23 particles with the Riesz repulsion 1/r⁶ in a periodic 3D cell

23 identical classical particles lie in a periodic cell of volume 23, which is a 1 : 1 : 2 box. They and their images interact by v(r) = 1/r⁶. Enclose e₀, the least value of the energy per particle e.

Bounds, including those on the frustration, are rounded outwards (lower ones down, upper ones up). Gaps come from the printed bounds.

The edges are 2.257, 2.257, 4.514, and the wave exp(2πik·x) with indices (n₁ n₂ n₃) has k² = q/20.379, where q = 4n₁² + 4n₂² + n₃². Take Ewald's split v = s + w with s = ∫ exp(−τr²) τ² dτ/Γ(3) over τ > π, and let a hat denote the Fourier transform. Then e = b + ½ Σ s(r) + ½ Σ m ŵ(k). The first sum is over a particle's partners and images, averaged over particles, and the second over k ≠ 0, with m = |Σ exp(2πik·x)|²/529. The constant is b = [ŵ(0) − w(0)]/2 = 2.58386. Both sums are nonnegative, so e₀ ≥ 2.58.

A Bravais lattice fits if its reciprocal basis has integer indices with determinant ±23. The best found are:
basis | q | first three r (partners) | ½ Σ s | ½ Σ m ŵ | e, at most
(2 −1 0) (0 2 −3) (1 2 2) | 20, 25, 24 | 1.025 (2), 1.075 (2), 1.097 (2) | 0.8701 | 0.3267 | 3.7807
(2 1 −1) (2 −1 2) (1 −1 −4) | 21, 24, 24 | 0.986 (2), 1.029 (2), 1.161 (2) | 0.96304 | 0.33312 | 3.881
(1 2 0) (2 −1 1) (1 −1 −4) | 20, 21, 24 | 1.006 (2), 1.029 (2), 1.057 (2) | 1.015 | 0.360 | 3.959
(1 0 4) (2 −1 −1) (1 2 −1) | 20, 21, 21 | 0.986 (2), 1.006 (2), 1.029 (2) | 1.167 | 0.390 | 4.141
The best of 304 numerical descents is lower by 0.0531. A particle's nearest partners average 2.09 at 1.06–1.07, 1.74 at 1.09–1.10, 6.61 at 1.12–1.13, 0.35 at 1.16 and 0.7 at 1.19, and its verified energy gives e₀ ≤ 3.7276.

Following Delsarte and Yudin, move a function g(x) = Σ g_k cos(2πk·x)/23 from the first sum to the second. Both stay nonnegative if g lies below s summed over images and g_k ≥ −ŵ(k), and the bound rises by [g₀ − g(0)]/2. Linear programs find g, and Taylor bounds on boxes prove the inequality. Gaps are relative to the 1.14 between b and the upper bound. Unused waves have g_k = 0, so their ½ Σ m ŵ is dropped, which is listed for the best trial on the same scale. The relaxed (dual) optimum can give an unused wave an impossible m ≤ −0.002, and the first with k² < 5.5 is named.
q up to | waves | lower bound | gap | dropped | violated | seconds
5 | 16 | 2.67 | 93% | 28% | m(1 0 2) = −0.43 | 0.2
13 | 54 | 3.155 | 50% | 25% | m(0 0 4) = −0.040 | 0.2
24 | 140 | 3.356 | 33% | 22% | m(2 0 4) = −0.065 | 0.3
49 | 370 | 3.593 | 12% | under 0.1% | m(3 0 4) = −0.16 | 1.0
73 | 676 | 3.615 | 9.9% | under 0.1% | m(3 3 2) = −0.028 | 3.0
97 | 982 | 3.6174 | 9.7% | under 0.1% | m(2 1 9) = −0.088 | 3.5
So 3.6174 ≤ e₀ ≤ 3.7276.

Some waves of the best certificate, with m averaged over those related by symmetry (uncertified; 0 means zero within the solvers' tolerance):
indices | number | q | k | ŵ | ŵ + g_k | m, relaxed | m, trial
(0 0 1) | 2 | 1 | 0.222 | 7.41 | 11.2 | 0 | 9×10⁻⁵
(0 0 2) | 2 | 4 | 0.443 | 3.43 | 5.62 | 0 | 0.00030
(1 0 0) | 4 | 4 | 0.443 | 3.43 | 5.48 | 0 | 0.00040
(1 0 2) | 8 | 8 | 0.627 | 1.42 | 2.25 | 0 | 0.0019
(1 0 3) | 8 | 13 | 0.799 | 0.516 | 0.708 | 0 | 0.0039
(0 0 4) | 2 | 16 | 0.886 | 0.289 | 0.283 | 0 | 0.0058
(2 0 0) | 4 | 16 | 0.886 | 0.289 | 0.235 | 0 | 0.0014
(1 1 3) | 8 | 17 | 0.913 | 0.239 | 0.224 | 0 | 0.0025
(2 0 1) | 8 | 17 | 0.913 | 0.239 | 0.165 | 0 | 0.0027
(1 0 4) | 8 | 20 | 0.991 | 0.136 | 0.078 | 0 | 0.013
(2 0 2) | 8 | 20 | 0.991 | 0.136 | 0.021 | 0 | 0.013
(2 1 0) | 8 | 20 | 0.991 | 0.136 | 0.0028 | 0 | 0.0044
(2 1 1) | 16 | 21 | 1.015 | 0.113 | 0 | 0.031 | 0.0059
(1 1 4) | 8 | 24 | 1.085 | 0.0654 | 0.0048 | 0 | 0.0017
(2 1 2) | 16 | 24 | 1.085 | 0.0654 | 0 | 0.16 | 7×10⁻⁵
(0 0 5) | 2 | 25 | 1.108 | 0.0546 | 0 | 0.28 | 0.047
(2 0 3) | 8 | 25 | 1.108 | 0.0546 | 0 | 0.52 | 0.96
(1 0 5) | 8 | 29 | 1.193 | 0.0266 | 0 | 0.15 | 5×10⁻⁵
(2 1 3) | 16 | 29 | 1.193 | 0.0266 | 0 | 0.062 | 0.00031
(2 0 4) | 8 | 32 | 1.253 | 0.0156 | 0 | 0.048 | 0.0073
(2 2 0) | 4 | 32 | 1.253 | 0.0156 | 0 | 0.44 | 0.98
Over all waves, and from unrounded values, the trial's ½ Σ (ŵ + g_k) m is 86% of the gap, with 15% from (1 0 2), and its pairs' s − g is the rest.

The infinite fcc crystal has e = 3.6135. This cell provably frustrates it, by between 0.0039 and 0.12 per particle.